The curvature of the energy in N for hard-core bosons on a tree of five sites

The bonds ⟨ij⟩ are 1–2, 2–3, 2–4, 4–5. N bosons, at most one to a site, have H = Σ [V nᵢnⱼ − t(bᵢ†bⱼ + bⱼ†bᵢ)]. With E(N) the lowest eigenvalue, is G = E(N + 1) + E(N − 1) − 2E(N) positive?
  (a) N = 3; t = 1; V = 8
  (b) N = 3; t = 3; V = 4

Bounds are rounded outwards (lower ones down, upper ones up). Percentages come from the rounded numbers as printed.

(a) Take N = 2. No off-diagonal element is positive, so by Perron–Frobenius some ground state is nonnegative and has every symmetry. Up to the site permutation (1 3), the amplitudes (with their weights) are ψ₁ on 11000 (2), ψ₂ on 10100 (1), ψ₃ on 10010 (2), ψ₄ on 10001 (2), ψ₅ on 01010 (1), ψ₆ on 01001 (1), ψ₇ on 00011 (1). The weight w counts the configurations that share an amplitude. H is symmetric for the squared norm Σ wψ², and ⟨H⟩ = Σ wψ(Hψ)/Σ wψ². On the amplitudes, H acts as
  (Hψ)₁ = 8ψ₁ − ψ₂ − ψ₃
  (Hψ)₂ = −2ψ₁
  (Hψ)₃ = −ψ₁ − ψ₄ − ψ₅
  (Hψ)₄ = −ψ₃ − ψ₆
  (Hψ)₅ = −2ψ₃ + 8ψ₅ − ψ₆
  (Hψ)₆ = −2ψ₄ − ψ₅ − ψ₇
  (Hψ)₇ = −ψ₆ + 8ψ₇
For any positive ψ, the lowest level is a weighted average of the entry-by-entry ratios Hψ/ψ, as the overlap of ψ with that nonnegative ground state shows. So the least ratio is a lower bound (Barta), while ⟨H⟩ is an upper bound. ψ = (3, 4, 21, 30, 8, 37, 4) gives Hψ = (−1, −6, −41, −58, −15, −72, −5), with ratios of about −0.33, −1.5, −1.95, −1.93, −1.875, −1.95, −1.25. The least gives E(2) ≥ −41/21 ≥ −1.9524, and ⟨H⟩ = (−6 − 24 − 1722 − 3480 − 120 − 2664 − 20)/(18 + 16 + 882 + 1800 + 64 + 1369 + 16) = −164/85 ≤ −1.9294.

Take N = 3. The amplitudes (with their weights) are ψ₁ on 11100 (1), ψ₂ on 11010 (2), ψ₃ on 11001 (2), ψ₄ on 10110 (1), ψ₅ on 10101 (1), ψ₆ on 10011 (2), ψ₇ on 01011 (1). Now
  (Hψ)₁ = 16ψ₁ − ψ₄
  (Hψ)₂ = 16ψ₂ − ψ₃ − ψ₄
  (Hψ)₃ = −ψ₂ + 8ψ₃ − ψ₅ − ψ₆
  (Hψ)₄ = −ψ₁ − 2ψ₂ − ψ₅
  (Hψ)₅ = −2ψ₃ − ψ₄
  (Hψ)₆ = −ψ₃ + 8ψ₆ − ψ₇
  (Hψ)₇ = −2ψ₆ + 16ψ₇
ψ = (2, 2, 4, 30, 31, 1, 1) gives Hψ = (2, −2, −2, −37, −38, 3, 14), with ratios of about 1, −1, −0.5, −1.23, −1.23, 3, 14. The least gives E(3) ≥ −37/30 ≥ −1.2334, and ⟨H⟩ = (4 − 8 − 16 − 1110 − 1178 + 6 + 14)/(4 + 8 + 32 + 900 + 961 + 2 + 1) = −572/477 ≤ −1.1991.

Take N = 4. The amplitudes (with their weights) are ψ₁ on 11110 (1), ψ₂ on 11101 (1), ψ₃ on 11011 (2), ψ₄ on 10111 (1). Now
  (Hψ)₁ = 24ψ₁ − ψ₂
  (Hψ)₂ = −ψ₁ + 16ψ₂ − ψ₄
  (Hψ)₃ = 24ψ₃ − ψ₄
  (Hψ)₄ = −ψ₂ − 2ψ₃ + 8ψ₄
ψ = (1, 4, 2, 32) gives Hψ = (20, 31, 16, 248), with ratios 20, 7.75, 8, 7.75. The least gives E(4) ≥ 31/4 = 7.75, and ⟨H⟩ = (20 + 124 + 64 + 7936)/(1 + 16 + 8 + 1024) = 8144/1049 ≤ 7.7636.

Hence G ≥ 7.75 − 1.9524 − 2·(−1.1991) = 8.1958 and G ≤ 7.7636 − 1.9294 − 2·(−1.2334) = 8.301, a range of 1.3% of the uncertified numerical value 8.245. So G > 0, and at any chemical potential μ strictly between 0.7533 and 8.9491, E − μN is lower at N = 3 than at 2 or 4.

(b) Take N = 2. Up to the site permutation (1 3), the amplitudes (with their weights) are ψ₁ on 11000 (2), ψ₂ on 10100 (1), ψ₃ on 10010 (2), ψ₄ on 10001 (2), ψ₅ on 01010 (1), ψ₆ on 01001 (1), ψ₇ on 00011 (1). Now
  (Hψ)₁ = 4ψ₁ − 3ψ₂ − 3ψ₃
  (Hψ)₂ = −6ψ₁
  (Hψ)₃ = −3ψ₁ − 3ψ₄ − 3ψ₅
  (Hψ)₄ = −3ψ₃ − 3ψ₆
  (Hψ)₅ = −6ψ₃ + 4ψ₅ − 3ψ₆
  (Hψ)₆ = −6ψ₄ − 3ψ₅ − 3ψ₇
  (Hψ)₇ = −3ψ₆ + 4ψ₇
ψ = (7, 6, 19, 20, 18, 28, 8) gives Hψ = (−47, −42, −135, −141, −126, −198, −52), with ratios of about −6.71, −7, −7.11, −7.05, −7, −7.07, −6.5. The least gives E(2) ≥ −135/19 ≥ −7.1053, and ⟨H⟩ = (−658 − 252 − 5130 − 5640 − 2268 − 5544 − 416)/(98 + 36 + 722 + 800 + 324 + 784 + 64) = −711/101 ≤ −7.0396.

Take N = 3. The amplitudes (with their weights) are ψ₁ on 11100 (1), ψ₂ on 11010 (2), ψ₃ on 11001 (2), ψ₄ on 10110 (1), ψ₅ on 10101 (1), ψ₆ on 10011 (2), ψ₇ on 01011 (1). Now
  (Hψ)₁ = 8ψ₁ − 3ψ₄
  (Hψ)₂ = 8ψ₂ − 3ψ₃ − 3ψ₄
  (Hψ)₃ = −3ψ₂ + 4ψ₃ − 3ψ₅ − 3ψ₆
  (Hψ)₄ = −3ψ₁ − 6ψ₂ − 3ψ₅
  (Hψ)₅ = −6ψ₃ − 3ψ₄
  (Hψ)₆ = −3ψ₃ + 4ψ₆ − 3ψ₇
  (Hψ)₇ = −6ψ₆ + 8ψ₇
ψ = (8, 11, 16, 34, 35, 6, 3) gives Hψ = (−38, −62, −92, −195, −198, −33, −12), with ratios of about −4.75, −5.64, −5.75, −5.74, −5.66, −5.5, −4. The least gives E(3) ≥ −23/4 = −5.75, and ⟨H⟩ = (−304 − 1364 − 2944 − 6630 − 6930 − 396 − 36)/(64 + 242 + 512 + 1156 + 1225 + 72 + 9) = −4651/820 ≤ −5.6719.

Take N = 4. The amplitudes (with their weights) are ψ₁ on 11110 (1), ψ₂ on 11101 (1), ψ₃ on 11011 (2), ψ₄ on 10111 (1). Now
  (Hψ)₁ = 12ψ₁ − 3ψ₂
  (Hψ)₂ = −3ψ₁ + 8ψ₂ − 3ψ₄
  (Hψ)₃ = 12ψ₃ − 3ψ₄
  (Hψ)₄ = −3ψ₂ − 6ψ₃ + 4ψ₄
ψ = (5, 18, 10, 37) gives Hψ = (6, 18, 9, 34), with ratios of about 1.2, 1, 0.9, 0.92. The least gives E(4) ≥ 9/10 = 0.9, and ⟨H⟩ = (30 + 324 + 180 + 1258)/(25 + 324 + 200 + 1369) = 128/137 ≤ 0.9344.

Hence G ≥ 0.9 − 7.1053 − 2·(−5.6719) = 5.1385 and G ≤ 0.9344 − 7.0396 − 2·(−5.75) = 5.3948, a range of 4.9% of the numerical value 5.241. So G > 0, and at any chemical potential μ strictly between 1.4334 and 6.5719, E − μN is lower at N = 3 than at 2 or 4.